Delsarte–Yudin bounds for 17 particles on the sphere S⁴ with the harmonic contact repulsion max(0, 1 − r/1.4)²

N = 17 classical particles lie on the unit sphere in ℝ⁵, and r is the chord between two. The energy E sums max(0, 1 − r/1.4)² over all 136 pairs, and E₀ is its minimum. Particles may coincide.

Bounds are rounded outwards (lower ones down, upper ones up). Gaps and the slack on the trial come from the printed bounds, and shares of the slack are rounded so that they add up.

Write max(0, 1 − r/1.4)² as f(t), with t = x·y = 1 − r²/2. The zonal polynomials of S⁴ are P₁ = t, P₂ = (5t² − 1)/4, P₃ = (7t³ − 3t)/4, P₄ = (21t⁴ − 14t² + 1)/8, P₅ = (33t⁵ − 30t³ + 5t)/8, … By the addition theorem, each structure factor S_k = 1 + (2/17) Σ_pairs P_k(t) is a sum of squares. For h = Σ c_k P_k,
E = 144.5 c₀ − 8.5 h(1) + Σ_pairs (f − h) + 8.5 Σ_(k≥1) c_k S_k,
so E₀ ≥ 144.5 c₀ − 8.5 h(1) if h ≤ f and c₁, c₂, … ≥ 0. Numerically f = 0.0396 + 0.133 P₁ + 0.199 P₂ + 0.174 P₃ + 0.0939 P₄ + 0.0414 P₅ + 0.0372 P₆ + 0.0410 P₇ + 0.0278 P₈ + … No coefficient with 1 ≤ k ≤ 20 is below −10⁻⁵.

Linear programs find h, and interval arithmetic proves h ≤ f. The dual optimum (uncertified) gives a particle w partners at each contact point t, and its first negative S_k shows the least degree worth trying next. Up to degree 1 nothing beats h = 0 noticeably.
degree | t (w) with w ≥ 0.01 | f(t) | lower bound | next S_k ≤ −0.002 (k ≤ 20) | seconds
2 | −1 (2.3), 0.093 (13.7) | 0, 0.001 | 0.169 | S₃ = −2.2 | 0.09
3 | −0.582 (5.6), 0.219 (10.4) | 0, 0.012 | 1.011 | S₇ = −0.093 | 0.05
7 | −0.612 (4.2), −0.457 (1.5), 0.221 (10.3) | 0, 0, 0.012 | 1.0313 | – | 0.08

The best of 300 descents has, numerically, 3 kinds of site (8 + 8 + 1). Its pairs lie at t = −0.748 (×4), −0.579 (×32), −0.561 (×4), −0.469 (×8), 0.126 (×24), 0.220 (×24), 0.247 (×32), 0.355 (×8), where f = 0, 0, 0, 0, 0.003089, 0.01158, 0.01519, 0.03558 (at the unrounded t). Its S_k start 0.00048, 0.012, 0.044, 0.62, 2.4, 1.1, 0.086, 1.0. Its verified energy gives 1.0313 ≤ E₀ ≤ 1.1229. Relative to the upper bound, the gap is 85% at degree 2, 10% at 3 and 8.2% at 7.

A short certificate is exactly
h = 0.02843 + 0.0962 P₁ + 0.1229 P₂ + 0.0892 P₃ + 0.0255 P₇,
with h ≤ f proved on 17 subintervals. It has h(1) = 0.36223 against f(1) = 1, so E₀ ≥ 1.0291. Its slack on the trial is 0.0938. From unrounded values, the S_k supply 69.8% of that, including S₂ (13.6%), S₃ (35.8%) and S₇ (20.0%). The table shares out the rest, assigning the trial's pairs to the nearest local minimum of f − h.
t | P₁, P₂, P₃, P₇ | f | h | pairs | share of slack
−0.608 | −0.608, 0.212, 0.063, −0.063 | 0 | −0.00002 | 40 | 6.3%
−0.455 | −0.455, 0.009, 0.176, −0.058 | 0 | −3×10⁻⁶ | 8 | 0.1%
0.221 | 0.221, −0.189, −0.147, −0.064 | 0.01176 | 0.01174 | 88 | 23.8%

The same h gives E₀ ≥ 0.014215N² − 0.181115N for every N.
N | lower | upper
15 | 0.481 | 0.615
16 | 0.74120 | 0.74486
17 | 1.0291 | 1.1229
18 | 1.345 | 1.501
19 | 1.690 | 1.849